Exactly solvable pieces for the spin-3/2 Heisenberg model on a partly diamond-decorated triakis triangular lattice, J = (1, 1/3, 3/4)

Spins 3/2 sit on the infinite triakis triangular lattice with each bond of one kind replaced by a bonded pair of sites, each joined to both its ends. Its 2D cell has nine sites (A, B1 to B6, C1, C2), and B1(−1,1) is B1 shifted by (−1,1) cells. Each cell's 21 bonds form three symmetry classes:
class 1, J₁ = 1: A–B1, A–B1(−1,1), A–B2, A–B2(−1,1), A–B3, A–B3(0,−1), A–B4, A–B4(0,−1), A–B5, A–B5(1,0), A–B6, A–B6(1,0) (making a connected net)
class 2, J₂ = 1/3: B1–B2, B3–B4, B5–B6 (making dimers)
class 3, J₃ = 3/4: A–C1, A–C1(1,0), A–C1(0,1), A–C2, A–C2(−1,0), A–C2(0,−1) (original bonds, making a connected net)
H = Σ J Sᵢ·Sⱼ counts each bond once, with ħ = 1. Bound the ground-state energy per site, e.

Decimal bounds are rounded outwards (lower ones down, upper ones up). Gaps and percentages come from the printed numbers.

Let cₖ be the mean of ⟨S·S⟩ over class k. The classes have 4/3, 1/3 and 2/3 bonds per site, so e = (4/3)c₁ + (1/9)c₂ + (1/2)c₃. An operator inequality on a small piece, averaged over its symmetry copies, constrains c₁, c₂ and c₃ in any state. Minimizing e under such constraints gives a lower bound. A piece's sites are numbered as listed, and a sum of spins shares its letter with its quantum number.

Single bonds allow −15/4 ≤ c₁, c₂, c₃ ≤ 9/4, so e ≥ −175/24, with the optimum c = (−15/4, −15/4, −15/4).

Stars.
(a) On the three-arm star {B1, A, B2, A(1,−1)}, K = S₂+S₃+S₄ and T = S₁+K give S₁·K = (1/2)T(T+1) − (1/2)K(K+1) − 15/8, with minimum −33/4 at (K, T) = (9/2, 3) (next −27/4 at (7/2, 2), then −21/4 at (5/2, 1)). Its bonds 1–2, 1–4 (class 1) and 1–3 (class 2) give 2c₁ + c₂ ≥ −33/4, which the last optimum's −45/4 violates.
(b) On the twelve-arm star {A, B1, B2, B3, B4, B5, B6, B3(0,−1), B4(0,−1), B5(1,0), B6(1,0), B1(−1,1), B2(−1,1)}, K = S₂+…+S₁₃ and T = S₁+K give S₁·K = (1/2)T(T+1) − (1/2)K(K+1) − 15/8, with minimum −57/2 at (K, T) = (18, 33/2) (next −27 at (17, 31/2), then −51/2 at (16, 29/2)). Its twelve bonds of class 1 give 12c₁ ≥ −57/2, which the last optimum's −45 violates.
(c) On the 18-arm star {A, B1, B2, B3, B4, B5, B6, C1, C2, B3(0,−1), B4(0,−1), B5(1,0), B6(1,0), C1(1,0), C1(0,1), C2(−1,0), C2(0,−1), B1(−1,1), B2(−1,1)}, K = S₂+…+S₁₉ and T = S₁+K give S₁·K = (1/2)T(T+1) − (1/2)K(K+1) − 15/8, with minimum −42 at (K, T) = (27, 51/2) (next −81/2 at (26, 49/2), then −39 at (25, 47/2)). Its twelve class-1 and six class-3 bonds give 12c₁ + 6c₃ ≥ −42, which the last optimum's −135/2 violates.
By (a), (b) and (c), e = (1/9)(2c₁ + c₂) + (1/108)(12c₁) + (1/12)(12c₁ + 6c₃) ≥ −11/12 − 19/72 − 7/2 = −337/72, now at c = (−19/8, −7/2, −9/4).

Simplices.
(d) On the triangle {A, B1, B2}, T = S₁+S₂+S₃ gives S₁·S₂ + S₁·S₃ + S₂·S₃ = (1/2)T(T+1) − 45/8, with minimum −21/4 at T = 1/2 (next −15/4 at 3/2, then −5/4 at 5/2). Its bonds 1–2, 1–3 (class 1) and 2–3 (class 2) give 2c₁ + c₂ ≥ −21/4, which the last optimum's −33/4 violates.
By (b), (c) and (d), e = (1/108)(12c₁) + (1/12)(12c₁ + 6c₃) + (1/9)(2c₁ + c₂) ≥ −19/72 − 7/2 − 7/12 = −313/72, now at c = (−19/8, −1/2, −9/4).

Complete multipartite pieces gain nothing, as c = (−19/8, −1/2, −9/4) still satisfies all 5 inequalities kept for these pieces, which aren't listed here.

Pieces with weighted inner bonds.
(e) On the braced square {A, A(1,0), B5(1,0), B6(1,0)}, K = S₁+S₂, L = S₃+S₄ and T = K+L give 3K·L + 4S₃·S₄ = (3/2)T(T+1) + (1/2)L(L+1) − (3/2)K(K+1) − 15, with minimum −27 at (K, L, T) = (3, 2, 1) and (3, 3, 0) (next −24 at (3, 3, 1)). Its bonds 1–3, 1–4, 2–3, 2–4 (class 1) and 3–4 (class 2), counted with their weights, give 12c₁ + 4c₂ ≥ −27, which the last optimum's −61/2 violates.
By (c) and (e), e = (1/12)(12c₁ + 6c₃) + (1/36)(12c₁ + 4c₂) ≥ −7/2 − 3/4 = −17/4, now at c = (−16/7, 3/28, −17/7).

Trial states give upper bounds.
Put B1, B2, B3, B4, B5, B6, C1 and C2 down and A up in every cell. Then 12 of 12, 0 of 3 and 6 of 6 bonds are antiparallel, so c = (−9/4, 9/4, −9/4) and e ≤ −31/8 = −3.875.
On each antiparallel bond, with i up and j down, now apply exp(−2iθ SˣᵢSʸⱼ), and write s = sin θ, u = cos θ. These gates commute, and a partner of spin S shortens a site's mean spin by u^(2S). Summing 2S over a site's partners gives m = 54 (A), 6 (B1, B2, B3, B4, B5, B6) and 9 (C1, C2). With g = uᵐ⁻¹, a gated bond's ⟨S·S⟩ is multiplied by gᵢgⱼ + s(gᵢ + gⱼ), and any other's by u^(2S) for each partner that its ends don't share:
  c₁ = −(9/4)u⁵⁸ − (9/4)su⁵ − (9/4)su⁵³
  c₂ = 9/4
  c₃ = −(9/4)u⁶¹ − (9/4)su⁸ − (9/4)su⁵³
At s = 0.03, c ≈ (−2.32527, 2.25, −2.32222) and e ≤ −4.0114.

Each row keeps the pieces above it, except in the last column. Gaps run from the exact fractions above to the −4.0114 of the gated state, relative to its magnitude.
pieces added | inequalities kept for these pieces (the strongest for each left side) | e ≥ | gap | e ≥ from these and single bonds
single bonds | 6 | −7.2917 | 82% | −7.2917
stars | 6 | −4.6806 | 17% | −4.6806
simplices | 1 | −4.3473 | 8.4% | −6.6250
complete multipartite pieces | 5 | −4.3473 | 8.4% | −5.5417
pieces with weighted inner bonds | 35 | −4.2500 | 5.9% | −4.8750
The last column also rests on:
  4c₁ ≥ −12, from equal weights on the square {A, A(1,0), B5(1,0), B6(1,0)} (opposite corners first)
  4c₁ + 2c₃ ≥ −33/2, from equal weights on the complete bipartite graph of 2 + 3 sites {A, A(1,0), C2, B5(1,0), B6(1,0)}
  4c₁ + c₂ + 2c₃ ≥ −57/4, from weights 1 (1–3, 1–4, 1–5, 2–3, 2–4, 2–5, 4–5) on the 5-site piece {A, A(1,0), C2, B5(1,0), B6(1,0)}
  for simplices, e = (10/9)c₁ + (1/2)c₃ + (1/9)(2c₁ + c₂) ≥ −25/6 − 15/8 − 7/12 = −53/8
  for complete multipartite pieces, e = (1/9)c₂ + (1/12)(4c₁) + (1/4)(4c₁ + 2c₃) ≥ −5/12 − 1 − 33/8 = −133/24
  for pieces with weighted inner bonds, e = (1/4)(−c₂) + (1/36)(12c₁ + 4c₂) + (1/4)(4c₁ + c₂ + 2c₃) ≥ −9/16 − 3/4 − 57/16 = −39/8
Of the inequalities kept in all rows together, 39 aren't printed above, as no bound in the table needs them.

So −4.2500 ≤ e ≤ −4.0114. The gated state leaves slack 0.1634 in (c) and 8.0968 in (e). Multiplied by 1/12 and 1/36, that is 6% and 94% of the gap of 0.2386. With e ≤ −4.0114, single bonds and the lettered inequalities force −2.375 ≤ c₁ ≤ −1.397; c₂ ≥ −2.455; c₃ ≤ −1.772.

Varying J₃ alone also uses:
  6c₃ ≥ −15, from equal weights on the six-arm star {A, C1, C2, C1(1,0), C1(0,1), C2(−1,0), C2(0,−1)}
  4c₁ + c₂ + 4c₃ ≥ −75/4, from weights 1 (1–3, 1–4, 1–5, 1–6, 2–3, 2–4, 2–5, 2–6, 5–6) on the 6-site piece {A, A(1,0), C2, C1(1,0), B5(1,0), B6(1,0)}
The bound is then a broken line:
J₃ | optimal c | e ≥
0 to 3/4 | (−19/8, 3/8, −9/4) | −25/8 − (3/2)J₃
3/4 to 4/3 | (−16/7, 3/28, −17/7) | −85/28 − (34/21)J₃
4/3 to 2 | (−9/4, 1/4, −5/2) | −107/36 − (5/3)J₃